Free energy of the spin-½ transverse-field Ising antiferromagnet on the Cairo pentagonal lattice at T = 2

The infinite Cairo pentagonal lattice has sites A to F in each cell (x,y). The bonds are A–B, A–C, A–E(0,−1), B–C(1,0), B–D, B–F(0,−1), C–E, D–E, D–F, E–F(−1,0) and their translates, where a bare letter means cell 0. Each site has Pauli matrices X, Y, Z, and H is the sum of XᵢXⱼ over bonds and −Zᵢ over sites. Bound f = −T ln tr e^(−H/T) per site.

Bounds are rounded outwards (lower ones down, upper ones up). Gaps and their scale Δ come from the printed numbers, and Δ is rounded up.

Cover the lattice with copies of a tile of N sites. The product of their Gibbs states gives Nf ≤ −T ln tr e^(−H_tile/T) + ⟨cut bonds⟩ (Gibbs–Bogoliubov). For a lower bound, put bonds related by H's symmetries in one class, and divide each coupling in the tile by the share of its class that the tiles keep. H is then the mean of that tiling's symmetric images, and as f is concave in H, Nf is at least the scaled tile's free energy.

The tile 1 = F(−1,0), 2 = A, 3 = B, 4 = C, 5 = D, 6 = E has the trace e^(3.72) + e^(3.37) + e^(3.24) + e^(2.74) + e^(2.59) + … ≈ 242.14, and the cut bonds average zero, so f ≤ −1.8298. Scaling 2–3, 3–5, 1–6, 4–6, 5–6 by 8/5 and 2–4 by 2 makes the trace e^(4.74) + e^(4.56) + e^(4.35) + e^(3.99) + e^(3.84) + … ≈ 616.42, so f ≥ −2.1414.

Now order the sites by y, then x, then letter. Give each a shield, a few earlier sites, and let h be its bonds to earlier sites plus its field. By strong subadditivity, f is at least the mean over sites of ⟨h⟩ − T[S(site and shield) − S(shield)]. Each term alone is at least −T ln λmax(R), where R is e^(−h/T) traced over the site.
A has the earlier neighbour E(0,−1), and R = 2.521. Its shield then grows by F(0,−1), B(−1,0), F(−1,0).
B has the earlier neighbours A, F(0,−1), and R has eigenvalues 2.255 (×2), 3.386 (×2). Its shield then grows by F(−1,0), E(1,−1).
C has the earlier neighbours A, B(−1,0), and R has eigenvalues 2.255 (×2), 3.386 (×2). Its shield then grows by F(−1,0), B.
D has the earlier neighbour B, and R = 2.521. Its shield then grows by F(−1,0), C, F(1,−1).
E has the earlier neighbours D, C, F(−1,0), and R has eigenvalues 2.521 (×6), 5.066 (×2). Its shield then grows by E(−1,0).
F has the earlier neighbour D, and R = 2.521. Its shield then grows by E, B, F(1,−1).
So −(1/3) ln(2.521 × 3.386 × 3.386 × 2.521 × 5.066 × 2.521) gives f ≥ −2.28. The Markov entropy decomposition instead minimizes that mean over density matrices that agree wherever their images under H's symmetries overlap, with shields grown to k sites. Its gap to the best tiling's f ≤ −1.8298 is given relative to Δ = 0.582, the most that the best lower bound lets f lie below −T ln 2.
k | unknown averages | f ≥ | gap/Δ | time
1 | 64 | −2.1697 | 58% | 0.2 s
2 | 81 | −1.9991 | 29% | 0.2 s
3 | 265 | −1.9723 | 24% | 0.4 s
4 | 1315 | −1.9675 | 24% | 5 s

These are some uncertified averages in the density matrices that attain those bounds, with a dash where none of them holds the sites.
average | k = 1 | k = 2 | k = 4
⟨XX⟩ on A, B | −0.622 | −0.434 | −0.378
⟨XX⟩ on A, C | −0.612 | −0.395 | −0.403
⟨Z⟩ on A | 0.317 | 0.380 | 0.385
⟨Z⟩ on B | 0.306 | 0.350 | 0.363
⟨XX⟩ on A, F(0,−1) | 0.900 | 0.220 | 0.116
⟨XX⟩ on E(0,−1), F(0,−1) | 0.904 | 0.148 | 0.140
⟨XX⟩ on D, F(−1,0) | 0.899 | 0.415 | 0.135
⟨XX⟩ on B, F(−1,0) | – | −0.867 | 0.010

With translations as the only lattice symmetry, k = 2 gives −2.1176. For comparison, the high-temperature series −T ln 2 − (4/3)T⁻¹ + (7/9)T⁻³ is no bound. It is set beside the bounds on f here.
T | k = 2 ≥ | tiles ≤ | series
8 | −5.714 | −5.669 | −5.710
4 | −3.107 | −3.014 | −3.094
2 | −2.000 | −1.829 | −1.956
1 | −1.627 | −1.394 | −1.249
1/2 | −1.529 | −1.269 | 3.209